Density-matrix bounds for ClCC⁻ as C1–C2–Cl bends, (6e, 5o)

The model geometry is linear, with these bond lengths in Å: C1–C2 1.25; C2–Cl 1.70. From there the angle C1–C2–Cl is set to θ = 90°, 105°, 120°, 135°, 150°, 165° and 180°. At each point H is the Coulomb Hamiltonian of 6 electrons in the 5 natural orbitals of a ¹A′ CASSCF/cc-pVDZ solution, with 12 inner orbitals (10 a′, 2 a″) kept full. This finite model is defined by its integrals in double precision, and its lower bounds say nothing about the continuum.

Orbitals at 165° (Cs labels; main atomic weights):
1 (a′): on C1; C1 2s 60%, C1 2p 35%
2 (a″): π(C1–C2); C2 2p 57%, C1 2p 41%
3 (a′): in-plane π(C1–C2); C2 2p 54%, C1 2p 40%
4 (a′): in-plane π*(C1–C2); C1 2p 58%, C2 2p 35%
5 (a″): π*(C1–C2); C1 2p 58%, C2 2p 40%

E(θ) is H's lowest singlet eigenvalue, in millihartree (mEh) from −535.120 hartree. The correlation energy will mean its depth below the restricted Hartree–Fock solution of H that is reached from Φ, the closed-shell determinant of these orbitals with most weight in that state. How do the lower bounds hold up along this path, and do MP2 or coupled cluster fall below them?

Energy bounds are rounded outwards (lower ones down, upper ones up), and MP2, CCSD and CCSD(T) energies towards E. The bounds' gaps, and the percentages that follow, come from the printed numbers.

⟨H⟩ is linear in the one- and two-electron density matrices (the moments), so its minimum under conditions that every state obeys is a lower bound, here certified in interval arithmetic. The minimizing moments are called the optimum. With annihilators a, occupations n = a†a and their total N, ⟨B†B⟩ ≥ 0 for any linear combination B of monomials aa (D), a†a† (Q) or a†a (G). For aaa (T1) or a†aa (T2), the three-electron terms cancel in ⟨B†B + BB†⟩ ≥ 0. The moments are spin-invariant, and obey the sum rules ⟨X(N − 6)⟩ = ⟨XS_z⟩ = 0 for X = 1 or a†a.

Full CI gives the trial state Ψ (¹A′), which is numerically exact, so the gaps below are the lower bounds' own slack.
θ | natural occupations | weight of Φ | correlation energy | E ≤
90° | 1.98 1.96 1.94 0.07 0.05 | 0.94 | 54.5 | 2.918
105° | 1.99 1.94 1.93 0.08 0.07 | 0.93 | 67.8 | −27.586
120° | 1.99 1.94 1.91 0.09 0.07 | 0.92 | 75.3 | −50.492
135° | 1.99 1.94 1.92 0.09 0.07 | 0.92 | 77.2 | −64.439
150° | 1.99 1.94 1.92 0.08 0.07 | 0.93 | 75.7 | −71.215
165° | 1.99 1.94 1.94 0.07 0.06 | 0.94 | 72.6 | −73.144
180° | 1.99 1.94 1.94 0.06 0.06 | 0.94 | 70.5 | −72.914

Lower bounds, with each gap as a share of the correlation energy:
θ | DQ | DQG | DQG+T1 | DQG+T1+T2
90° | −120.9 (227%) | −0.41 (6.1%) | 1.193 (3.2%) | 2.712 (0.38%)
105° | −194.9 (247%) | −32.15 (6.7%) | −30.01 (3.6%) | −28.099 (0.76%)
120° | −230.4 (239%) | −55.23 (6.3%) | −52.98 (3.3%) | −51.092 (0.80%)
135° | −246.1 (235%) | −68.84 (5.7%) | −66.79 (3.0%) | −65.063 (0.81%)
150° | −249.9 (236%) | −75.11 (5.1%) | −73.39 (2.9%) | −71.842 (0.83%)
165° | −246.6 (239%) | −76.56 (4.7%) | −75.17 (2.8%) | −73.755 (0.84%)
180° | −242.7 (241%) | −76.04 (4.4%) | −74.867 (2.8%) | −73.521 (0.86%)
mean seconds | 0.03 | 0.04 | 0.06 | 0.2

Next is the DQG optimum, uncertified. An eigenvalue is the least value of a condition's mean square over B with coefficients of norm 1 (– if above −10⁻⁵).
θ | DQG gap | largest difference from Ψ's occupations | T1 eigenvalue | T2 eigenvalue | gap closed by T1
90° | 3.328 | 0.0087 | −0.0055 | −0.0079 | 48%
105° | 4.564 | 0.012 | −0.0080 | −0.012 | 47%
120° | 4.738 | 0.012 | −0.0079 | −0.012 | 47%
135° | 4.401 | 0.012 | −0.0074 | −0.011 | 47%
150° | 3.895 | 0.010 | −0.0072 | −0.011 | 44%
165° | 3.416 | 0.0083 | −0.0072 | −0.010 | 41%
180° | 3.126 | 0.0072 | −0.0074 | −0.010 | 38%

At 90°, Ψ has the leading weights |22200⟩ 0.945, |22020⟩ 0.019, |21111⟩ 0.017 (digits are occupations of that point's natural orbitals, in order). The DQG optimum violates T2, for example on orbitals 2 [mixed], 3 [π(C1–C2)] and 4 [π*(C1–C2)]. Take B₁ = a†₂↓a₃↑a₂↑ and B₂ = a†₄↓a₄↑a₃↑ (braces are anticommutators).
rounded mean of | Ψ | DQG
{B₁†, B₁} = n₂↑(1−n₂↓)n₃↑ + (1−n₂↑)n₂↓(1−n₃↑) = n₂↓ − n₂↑n₂↓ + n₂↑n₃↑ − n₂↓n₃↑ | 0.0048 | 0.0023
{B₂†, B₂} = n₃↑n₄↑(1−n₄↓) + (1−n₃↑)(1−n₄↑)n₄↓ | 0.0015 | 0.0009
{B₁†, B₂} = −[n₃↑ + (1−n₃↑)]a†₂↑a†₄↓a₄↑a₂↓ = −a†₂↑a†₄↓a₄↑a₂↓ | −0.0025 | −0.0037
In the last column the cross term's size exceeds the Cauchy–Schwarz limit √(0.0023×0.0009) = 0.0014. For B = B₁ + B₂, ⟨B†B + BB†⟩ = 0.0023 + 0.0009 − 2×0.0037 = −0.0042, against 0.0013 in Ψ. Alone, this 2×2 block, the better of two tried, gives E ≥ −0.30, closing 3.3% of the gap.

At 120°, where the DQG gap is largest in mEh, Ψ has the leading weights |22200⟩ 0.923, |22020⟩ 0.026, |21111⟩ 0.025. The DQG optimum violates T2, for example on orbitals 2 [π(C1–C2)], 3 [in-plane π(C1–C2)], 4 [in-plane π*(C1–C2)] and 5 [π*(C1–C2)]. Take B₁ = a†₅↓a₄↓a₄↑ and B₂ = a†₂↓a₄↓a₃↑.
rounded mean of | Ψ | DQG
{B₁†, B₁} = n₄↑n₄↓(1−n₅↓) + (1−n₄↑)(1−n₄↓)n₅↓ = n₅↓ + n₄↑n₄↓ − n₄↑n₅↓ − n₄↓n₅↓ | 0.0498 | 0.0479
{B₂†, B₂} = (1−n₂↓)n₃↑n₄↓ + n₂↓(1−n₃↑)(1−n₄↓) | 0.0071 | 0.0021
{B₁†, B₂} = [n₄↓ + (1−n₄↓)]a†₂↓a†₄↑a₅↓a₃↑ = a†₂↓a†₄↑a₅↓a₃↑ | 0.0146 | 0.0173
In the last column the cross term's size exceeds the Cauchy–Schwarz limit √(0.0479×0.0021) = 0.0100. For B = B₁ − 2B₂, ⟨B†B + BB†⟩ = 0.0479 + 4×0.0021 − 4×0.0173 = −0.0129, against 0.0198 in Ψ. Alone, this 2×2 block gives E ≥ −55.01, closing 4.6% of the gap.

That optimum also violates T1, for example on orbitals 2 [π(C1–C2)], 3 [in-plane π(C1–C2)], 4 [in-plane π*(C1–C2)] and 5 [π*(C1–C2)]. Take B₁ = a₄↓a₄↑a₂↑ and B₂ = a₅↑a₄↑a₃↓.
rounded mean of | Ψ | DQG
{B₁†, B₁} = n₂↑n₄↑n₄↓ + (1−n₂↑)(1−n₄↑)(1−n₄↓) = 1 − n₂↑ − n₄↑ − n₄↓ + n₂↑n₄↑ + n₂↑n₄↓ + n₄↑n₄↓ | 0.0466 | 0.0521
{B₂†, B₂} = n₃↓n₄↑n₅↑ + (1−n₃↓)(1−n₄↑)(1−n₅↑) | 0.0053 | 0.0033
{B₁†, B₂} = [n₄↑ + (1−n₄↑)]a†₂↑a†₄↓a₅↑a₃↓ = a†₂↑a†₄↓a₅↑a₃↓ | 0.0146 | 0.0173
In the last column the cross term's size exceeds the Cauchy–Schwarz limit √(0.0521×0.0033) = 0.0131. For B = B₁ − 3B₂, ⟨B†B + BB†⟩ = 0.0521 + 9×0.0033 − 6×0.0173 = −0.0220, against 0.0067 in Ψ. Alone, this 2×2 block gives E ≥ −55.07, closing 3.4% of the gap.

At 165°, Ψ has the leading weights |22200⟩ 0.935, |21111⟩ 0.022, |22020⟩ 0.019. The DQG optimum violates T2, for example on orbitals 2 [π(C1–C2)], 3 [in-plane π(C1–C2)], 4 [in-plane π*(C1–C2)] and 5 [π*(C1–C2)]. Take B₁ = a†₃↓a₂↓a₂↑ and B₂ = a†₄↓a₅↑a₂↓.
rounded mean of | Ψ | DQG
{B₁†, B₁} = n₂↑n₂↓(1−n₃↓) + (1−n₂↑)(1−n₂↓)n₃↓ = n₃↓ + n₂↑n₂↓ − n₂↑n₃↓ − n₂↓n₃↓ | 0.0359 | 0.0392
{B₂†, B₂} = n₂↓(1−n₄↓)n₅↑ + (1−n₂↓)n₄↓(1−n₅↑) | 0.0094 | 0.0043
{B₁†, B₂} = −[n₂↓ + (1−n₂↓)]a†₂↑a†₄↓a₅↑a₃↓ = −a†₂↑a†₄↓a₅↑a₃↓ | −0.0144 | −0.0164
In the last column the cross term's size exceeds the Cauchy–Schwarz limit √(0.0392×0.0043) = 0.0130. For B = B₁ + 2B₂, ⟨B†B + BB†⟩ = 0.0392 + 4×0.0043 − 4×0.0164 = −0.0092, against 0.0159 in Ψ. Alone, this 2×2 block gives E ≥ −76.51, closing 1.5% of the gap.

That optimum also violates T1, for example on orbitals 1 [on C1], 3 [in-plane π(C1–C2)] and 4 [in-plane π*(C1–C2)]. Take B₁ = a₃↓a₃↑a₁↑ and B₂ = a₄↓a₄↑a₁↑.
rounded mean of | Ψ | DQG
{B₁†, B₁} = n₁↑n₃↑n₃↓ + (1−n₁↑)(1−n₃↑)(1−n₃↓) = 1 − n₁↑ − n₃↑ − n₃↓ + n₁↑n₃↑ + n₁↑n₃↓ + n₃↑n₃↓ | 0.9516 | 0.9521
{B₂†, B₂} = n₁↑n₄↑n₄↓ + (1−n₁↑)(1−n₄↑)(1−n₄↓) | 0.0233 | 0.0206
{B₁†, B₂} = [n₁↑ + (1−n₁↑)]a†₃↑a†₃↓a₄↓a₄↑ = a†₃↑a†₃↓a₄↓a₄↑ | −0.1384 | −0.1451
In the last column the cross term's size exceeds the Cauchy–Schwarz limit √(0.9521×0.0206) = 0.1400. For B = B₁ + 6B₂, ⟨B†B + BB†⟩ = 0.9521 + 36×0.0206 − 12×0.1451 = −0.0475, against 0.1296 in Ψ. Alone, this 2×2 block gains next to nothing.

MP2, CCSD (iterated from the CISD amplitudes) and CCSD(T) are floating-point values for the same H, on the restricted Hartree–Fock solution that Φ relaxes to.
θ | HOMO–LUMO gap (hartree) | MP2 | CCSD | CCSD(T)
90° | 0.63 | 20.8 | 4.37 | 3.29
105° | 0.60 | −7.4 | −25.2 | −26.93
120° | 0.59 | −31.0 | −48.2 | −49.76
135° | 0.60 | −47.0 | −62.58 | −63.70
150° | 0.63 | −55.6 | −69.70 | −70.50
165° | 0.68 | −59.0 | −71.78 | −72.48
180° | 0.70 | −59.5 | −71.52 | −72.25
All the values shown lie above the upper bounds, and so above E.

One point's lower bound and another's upper bound enclose E(180°) − E(165°), which the trial energies put at 0.23.
conditions | at least | at most | width over that
DQG | −76.04 − (−73.144) = −2.896 | −72.914 − (−76.56) = 3.646 | 2844%
DQG+T1 | −74.867 − (−73.144) = −1.723 | −72.914 − (−75.17) = 2.256 | 1730%
DQG+T1+T2 | −73.521 − (−73.144) = −0.377 | −72.914 − (−73.755) = 0.841 | 530%
Even the last rung cannot show that 165° is lower than 180°.